Anticommuting sets for a compass model on a graph of seven sites and seven bonds

Each site has a spin ½ with Pauli matrices X, Y, Z, and a string is a product of these. Enclose the lowest eigenvalue E₀ of
  (a) H = −Z₁Z₂ − X₂X₃ − Z₃Z₄ − Y₃Y₅ − X₄X₆ − Z₅Z₆ − X₅X₇
  (b) H = −2X₁X₂ − 2Z₂Z₃ − 2Y₃Y₄ − 4X₃X₅ − 4X₄X₆ − 4Y₅Y₆ − Z₅Z₇
  (c) H = −3X₁X₂ + 3Z₂Z₃ + 3Y₃Y₄ + 3X₃X₅ + 3X₄X₆ − 2Z₅Z₆ + 3X₅X₇

Bounds are rounded outwards (lower ones down, upper ones up). Percentages come from the rounded numbers as printed.

(a) Giving each term its own lowest eigenvalue, E₀ ≥ −7. These terms anticommute:
  Z₁Z₂ with X₂X₃
  X₂X₃ with Z₃Z₄, Y₃Y₅
  Z₃Z₄ with Y₃Y₅, X₄X₆
  Y₃Y₅ with Z₅Z₆, X₅X₇
  X₄X₆ with Z₅Z₆
  Z₅Z₆ with X₅X₇
A sum Σ aP of mutually anticommuting strings squares to Σ a², so it is at least −√(Σ a²). Splitting the terms into such groups,
  −Z₁Z₂ − X₂X₃ ≥ −√(1 + 1) = −√2
  −Z₃Z₄ − X₄X₆ ≥ −√(1 + 1) = −√2
  −Y₃Y₅ − Z₅Z₆ − X₅X₇ ≥ −√(1 + 1 + 1) = −√3
and E₀ ≥ −2√2 − √3 ≥ −4.5605.

Putting a = ⟨P⟩ gives Σ⟨P⟩² ≤ 1 on any such set. These inequalities can be added with weights, even where the sets overlap. The weighted sets
  3 × {Z₁Z₂, X₂X₃}
  1 × {X₂X₃, Z₃Z₄, Y₃Y₅}
  3 × {Z₃Z₄, X₄X₆}
  4 × {Y₃Y₅, Z₅Z₆, X₅X₇}
add up to 3⟨Z₁Z₂⟩² + 4⟨X₂X₃⟩² + 4⟨Z₃Z₄⟩² + 5⟨Y₃Y₅⟩² + 3⟨X₄X₆⟩² + 4⟨Z₅Z₆⟩² + 4⟨X₅X₇⟩² ≤ 11. By Cauchy–Schwarz, with each squared coupling divided by its coefficient in that sum,
  ⟨H⟩² ≤ 11·(1/3 + 1/4 + 1/4 + 1/5 + 1/3 + 1/4 + 1/4) = 308/15,
so E₀ ≥ −4.5314.

For an upper bound, take these blocks side by side (unnormalized, with Z = 1 on ↑):
  |↑⟩ on site 1, with ⟨Z₁⟩ = 1
  5|↑↑↑⟩ + 3|↑↑↓⟩ − 3i|↑↓↑⟩ − 5i|↑↓↓⟩ − i|↓↑↑⟩ − i|↓↑↓⟩ + |↓↓↑⟩ + |↓↓↓⟩ on sites 2, 3 and 4, with ⟨Z₂⟩ = ⟨X₄⟩ = 8/9, ⟨Y₃⟩ = −7/9, ⟨X₂X₃⟩ = ⟨Z₃Z₄⟩ = 4/9
  6|↑↑↑⟩ + 4|↑↓↑⟩ − 2i|↓↑↑⟩ + 3|↓↑↓⟩ − 3i|↓↓↑⟩ + 5|↓↓↓⟩ on sites 5, 6 and 7, with ⟨Y₅⟩ = −16/33, ⟨X₆⟩ = 10/11, ⟨X₅X₇⟩ = 76/99, ⟨Z₅Z₆⟩ = 41/99
A term's mean is the product of its parts' means in the blocks. This gives ⟨H⟩ = −8/9 − 4/9 − 4/9 − (−7/9)·(−16/33) − (8/9)·(10/11) − 41/99 − 76/99 = −1231/297 ≤ −4.1447.

Hence −4.5314 ≤ E₀ ≤ −4.1447, a gap of 9.3% of the trial energy's depth below the spectrum's mean (at 0). Numerically (uncertified) E₀ ≈ −4.3813, so the upper bound has 61% of the slack.

(b) Term by term, E₀ ≥ −19. These terms anticommute:
  X₁X₂ with Z₂Z₃
  Z₂Z₃ with Y₃Y₄, X₃X₅
  Y₃Y₄ with X₃X₅, X₄X₆
  X₃X₅ with Y₅Y₆, Z₅Z₇
  X₄X₆ with Y₅Y₆
  Y₅Y₆ with Z₅Z₇
Grouping the terms,
  −2X₁X₂ − 2Z₂Z₃ ≥ −√(4 + 4) = −2√2
  −2Y₃Y₄ − 4X₄X₆ ≥ −√(4 + 16) = −2√5
  −4X₃X₅ − 4Y₅Y₆ − Z₅Z₇ ≥ −√(16 + 16 + 1) = −√33
and E₀ ≥ −2√2 − 2√5 − √33 ≥ −13.0452.

The weighted sets
  3 × {X₁X₂, Z₂Z₃}
  4 × {Z₂Z₃, Y₃Y₄, X₃X₅}
  1 × {Y₃Y₄, X₄X₆}
  6 × {X₄X₆, Y₅Y₆}
  4 × {X₃X₅, Y₅Y₆, Z₅Z₇}
add up to 3⟨X₁X₂⟩² + 7⟨Z₂Z₃⟩² + 5⟨Y₃Y₄⟩² + 8⟨X₃X₅⟩² + 7⟨X₄X₆⟩² + 10⟨Y₅Y₆⟩² + 4⟨Z₅Z₇⟩² ≤ 18. By Cauchy–Schwarz,
  ⟨H⟩² ≤ 18·(4/3 + 4/7 + 4/5 + 16/8 + 16/7 + 16/10 + 1/4) = 11139/70,
so E₀ ≥ −12.6147.

For an upper bound, start from the uniform mixture with X₁X₂ = X₃X₅ = X₄X₆ = 1. With c = cos θ and s = sin θ, U = exp(iθG/2) has U†PU = cP + i·sPG if P anticommutes with G. Apply U in turn for
  G = X₄Y₅Z₆, c₁ = 15/17, s₁ = −8/17
  G = X₁Y₂Z₃, c₂ = 12/13, s₂ = 5/13
  G = Y₃Z₄X₆, c₃ = 40/41, s₃ = −9/41
Only products of the fixed strings have nonzero means in the starting state, so ⟨X₁X₂⟩ = c₂ = 12/13, ⟨Z₂Z₃⟩ = s₂c₃ = 200/533, ⟨Y₃Y₄⟩ = −c₁s₃ = 135/697, ⟨X₃X₅⟩ = c₁c₂c₃ = 7200/9061, ⟨X₄X₆⟩ = c₁c₃ = 600/697, ⟨Y₅Y₆⟩ = −s₁c₃ = 320/697, ⟨Z₅Z₇⟩ = 0. This gives ⟨H⟩ = −2·(12/13) − 2·(200/533) − 2·(135/697) − 4·(7200/9061) − 4·(600/697) − 4·(320/697) ≤ −11.4422.

Hence −12.6147 ≤ E₀ ≤ −11.4422, a gap of 10% of the trial energy's depth below the spectrum's mean (at 0). Numerically E₀ ≈ −12.4151, so the upper bound has 83% of the slack.

(c) Term by term, E₀ ≥ −20. These terms anticommute:
  X₁X₂ with Z₂Z₃
  Z₂Z₃ with Y₃Y₄, X₃X₅
  Y₃Y₄ with X₃X₅, X₄X₆
  X₃X₅ with Z₅Z₆
  X₄X₆ with Z₅Z₆
  Z₅Z₆ with X₅X₇
Grouping the terms,
  3Z₂Z₃ + 3Y₃Y₄ + 3X₃X₅ ≥ −√(9 + 9 + 9) = −3√3
  −2Z₅Z₆ + 3X₅X₇ ≥ −√(4 + 9) = −√13
  −3X₁X₂ + 3X₄X₆ ≥ −6 (term by term)
and E₀ ≥ −6 − 3√3 − √13 ≥ −14.8018.

The weighted sets
  4 × {X₁X₂, Z₂Z₃}
  5 × {Z₂Z₃, Y₃Y₄, X₃X₅}
  3 × {Y₃Y₄, X₄X₆}
  1 × {X₄X₆, Z₅Z₆}
  4 × {Z₅Z₆, X₅X₇}
add up to 4⟨X₁X₂⟩² + 9⟨Z₂Z₃⟩² + 8⟨Y₃Y₄⟩² + 5⟨X₃X₅⟩² + 4⟨X₄X₆⟩² + 5⟨Z₅Z₆⟩² + 4⟨X₅X₇⟩² ≤ 17. By Cauchy–Schwarz,
  ⟨H⟩² ≤ 17·(9/4 + 9/9 + 9/8 + 9/5 + 9/4 + 4/5 + 9/4) = 7803/40,
so E₀ ≥ −51√30/20 ≥ −13.9670.

For an upper bound, take these blocks side by side:
  |↑⟩ − |↓⟩ on site 1, with ⟨X₁⟩ = −1
  2|↑↑↑⟩ − |↑↑↓⟩ − 2|↑↓↑⟩ + 3|↑↓↓⟩ − 3|↓↑↑⟩ + 2|↓↑↓⟩ + |↓↓↑⟩ − 2|↓↓↓⟩ on sites 2, 3 and 4, with ⟨X₂⟩ = ⟨X₄⟩ = −8/9, ⟨X₃⟩ = −7/9, ⟨Z₂Z₃⟩ = ⟨Y₃Y₄⟩ = −4/9
  4|↑↑↑⟩ − 4|↑↑↓⟩ + 3|↑↓↑⟩ − 3|↑↓↓⟩ + 3|↓↑↑⟩ − 3|↓↑↓⟩ + 4|↓↓↑⟩ − 4|↓↓↓⟩ on sites 5, 6 and 7, with ⟨X₅⟩ = ⟨X₆⟩ = 24/25, ⟨X₅X₇⟩ = −24/25, ⟨Z₅Z₆⟩ = 7/25
This gives ⟨H⟩ = −3·(−1)·(−8/9) + 3·(−4/9) + 3·(−4/9) + 3·(−7/9)·(24/25) + 3·(−8/9)·(24/25) − 2·(7/25) + 3·(−24/25) = −1018/75 ≤ −13.5733.

Hence −13.9670 ≤ E₀ ≤ −13.5733, a gap of 2.9% of the trial energy's depth below the spectrum's mean (at 0). Numerically E₀ ≈ −13.6401, so the lower bound has 83% of the slack.